Eleven strictly correlated electrons in a harmonic dot

In the continuous plane, eleven electrons have the angle-averaged density ρ of oscillator orbitals of unit length. By radial nodes and angular momentum, the occupations are 1 in (0, 0), 2 in (0, 1), 2 in (0, 2), 1 in (1, 0), 2 in (0, 3), 2 in (1, 1) and 1 in (0, 4). Pairs at distance d repel with w = 1/√(d² + 1). V is the least mean repulsion of any plan, a joint distribution of the 11 positions with density ρ.

Bounds on V are rounded outwards (lower ones down, upper ones up), and percentages come from the printed numbers.

A first bound uses only ∫r²ρ = 1·1 + 2·2 + 2·3 + 1·3 + 2·4 + 2·4 + 1·5 = 35. As Σ_{i<j} d² = 11Σ|r_i|² − |Σr_i|², the mean d² of the 55 pairs is at most (1/5)·35 = 7, and since w is falling and convex in d², V is at least 55 times w at that d²: V ≥ 19.4.

Upper bounds. The mean number N(r) within r is 1, 2, … at r = 0.673, 0.960, 1.20, 1.41, 1.60, 1.76, 1.93, 2.09, 2.29, 2.55. Cut ρ into 2200 thin annuli of equal weight, deal them into 200 equally likely configurations, optimize each one's angles and rotate it at random. Placing electrons at N(r) = t, 1 + t, 2 + t, … for 0 < t < 1 gives V ≤ 22.8763, the zigzag t, 2 − t, 2 + t, 4 − t, 4 + t, … gives 22.8524, and annealing the deal gives 22.8462 (8 s).

Lower bounds. Suppose w ≥ g = u(r) + u(r′) + Σ_{l≤L} K_l(r, r′) cos lθ at all radii and mutual angles θ, where each kernel K_l is positive semidefinite. Summed over all pairs and self-pairs, its term is a sum of squared multipole moments, which average at least those of ρ (zero for l > 0). So V ≥ 10∫ρu + ½∬ρρK₀ − ½Σ∫ρK_l(r, r). A semidefinite program finds g in 20 radial splines, and interval arithmetic checks it everywhere, lowering it slightly where needed. Gaps to the best plan are relative to its repulsion:
L | unknowns | V ≥ | gap | time | g at r = r′ = 1.7
0 | 210 | 17.0661 | 25% | 5 s | 0.282
1 | 420 | 21.0966 | 7.7% | 8 s | 0.383 + 0.140 cos θ
2 | 630 | 22.2979 | 2.4% | 10 s | 0.429 + 0.202 cos θ + 0.055 cos 2θ
3 | 840 | 22.6878 | 0.69% | 11 s | 0.453 + 0.234 cos θ + 0.080 cos 2θ + 0.023 cos 3θ
4 | 1050 | 22.8044 | 0.18% | 12 s | 0.464 + 0.251 cos θ + 0.093 cos 2θ + 0.034 cos 3θ + 0.009 cos 4θ
6 | 1470 | 22.8370 | 0.040% | 17 s | 0.473 + 0.265 cos θ + 0.104 cos 2θ + 0.043 cos 3θ + 0.017 cos 4θ + 0.005 cos 5θ + 0.001 cos 6θ
8 | 1890 | 22.8371 | 0.040% | 19 s | 0.473 + 0.265 cos θ + 0.104 cos 2θ + 0.043 cos 3θ + 0.017 cos 4θ + 0.005 cos 5θ + 0.001 cos 6θ
Terms of g under 0.0005 in size are left out.

So 22.8371 ≤ V ≤ 22.8462. What follows is uncertified.

The bound's derivative approximates the Kantorovich potential v = δV/δρ; a trap −v would balance the repulsion. The last three columns are averages over the best plan, for an electron at r and for the count within r:
r | N(r) | ρ | v − v(3) | outward force | distance to nearest neighbour | count's variance
0.31 | 0.20 | 0.68 | 2.29 | 0.23 | 1.2 | 0.16
0.53 | 0.61 | 0.72 | 2.23 | 0.38 | 1.2 | 0.24
0.88 | 1.70 | 0.67 | 2.05 | 0.61 | 1.3 | 0.42
1.2 | 2.99 | 0.59 | 1.82 | 0.82 | 1.3 | 0.30
1.4 | 3.94 | 0.57 | 1.64 | 0.94 | 1.2 | 0.78
1.6 | 5.02 | 0.57 | 1.44 | 1.0 | 1.3 | 0.79
1.8 | 6.22 | 0.55 | 1.23 | 1.1 | 1.3 | 0.28
1.9 | 6.84 | 0.52 | 1.12 | 1.1 | 1.3 | 0.71
2.1 | 8.04 | 0.43 | 0.894 | 1.1 | 1.3 | 0.78
2.4 | 9.49 | 0.26 | 0.570 | 1.0 | 1.5 | 0.42
2.7 | 10.38 | 0.12 | 0.270 | 0.95 | 1.7 | 0.25
3 | 10.79 | 0.044 | 0 | 0.85 | 1.8 | 0.16

How closely the rounded series for g follow w at r = r′ = 1.7 (rounded and not yet lowered, they can slightly exceed it):
θ | w | L = 1 | L = 2 | L = 4 | L = 8
15° | 0.914 | 0.518 | 0.672 | 0.816 | 0.859
30° | 0.751 | 0.504 | 0.631 | 0.723 | 0.741
45° | 0.609 | 0.482 | 0.572 | 0.608 | 0.609
60° | 0.507 | 0.453 | 0.503 | 0.505 | 0.506
75° | 0.435 | 0.419 | 0.434 | 0.429 | 0.434
90° | 0.384 | 0.383 | 0.374 | 0.380 | 0.385
105° | 0.348 | 0.347 | 0.329 | 0.347 | 0.348
120° | 0.322 | 0.313 | 0.301 | 0.322 | 0.322
150° | 0.291 | 0.262 | 0.282 | 0.289 | 0.290
180° | 0.282 | 0.243 | 0.282 | 0.281 | 0.282

Each program's dual is a relaxed pair distribution. In any plan 11 + 2⟨Σ_{i<j} cos lθ⟩ is a mean square, but these distributions need to keep it nonnegative only for l ≤ L:
l | L = 1 | L = 2 | L = 4 | L = 8 | plan
1 | 0.4 | 0.1 | 0.1 | 0.2 | 0.2
2 | −94 | 1.6 | 0.3 | 0.3 | 0.3
3 | 41 | −84 | 4 | 2.7 | 2.6
4 | 102 | 49 | 2.6 | 6 | 6
5 | −34 | 20 | −49 | 0.8 | 1.0
6 | −61 | 80 | 69 | 1.6 | 1.5

Some of the plan's configurations, as radii and angles from the outermost, with their repulsion before rounding:
2.4 at 0°, 2.4 at 156°, 2.3 at 228°, 2.2 at 292°, 2.1 at 78°, 1.4 at 38°, 1.4 at 118°, 1.3 at 188°, 1.2 at 331°, 1.1 at 258°, 0.22 at 86°: repulsion 22.9
2.9 at 0°, 2.5 at 168°, 2.1 at 288°, 2.0 at 229°, 2.0 at 79°, 1.6 at 124°, 1.5 at 34°, 1.3 at 333°, 1.1 at 185°, 0.91 at 265°, 0.38 at 77°: repulsion 22.7
3.2 at 0°, 2.5 at 175°, 2.1 at 288°, 1.9 at 81°, 1.9 at 233°, 1.7 at 127°, 1.5 at 34°, 1.4 at 336°, 1.0 at 185°, 0.81 at 271°, 0.48 at 80°: repulsion 22.7
3.7 at 0°, 2.3 at 162°, 2.0 at 268°, 1.9 at 62°, 1.8 at 218°, 1.8 at 111°, 1.6 at 318°, 1.4 at 10°, 0.99 at 171°, 0.71 at 269°, 0.57 at 71°: repulsion 22.5
2.8 at 0°, 2.2 at 141°, 2.1 at 220°, 1.9 at 270°, 1.8 at 92°, 1.7 at 47°, 1.6 at 315°, 1.5 at 180°, 0.98 at 2°, 0.67 at 250°, 0.64 at 115°: repulsion 23.1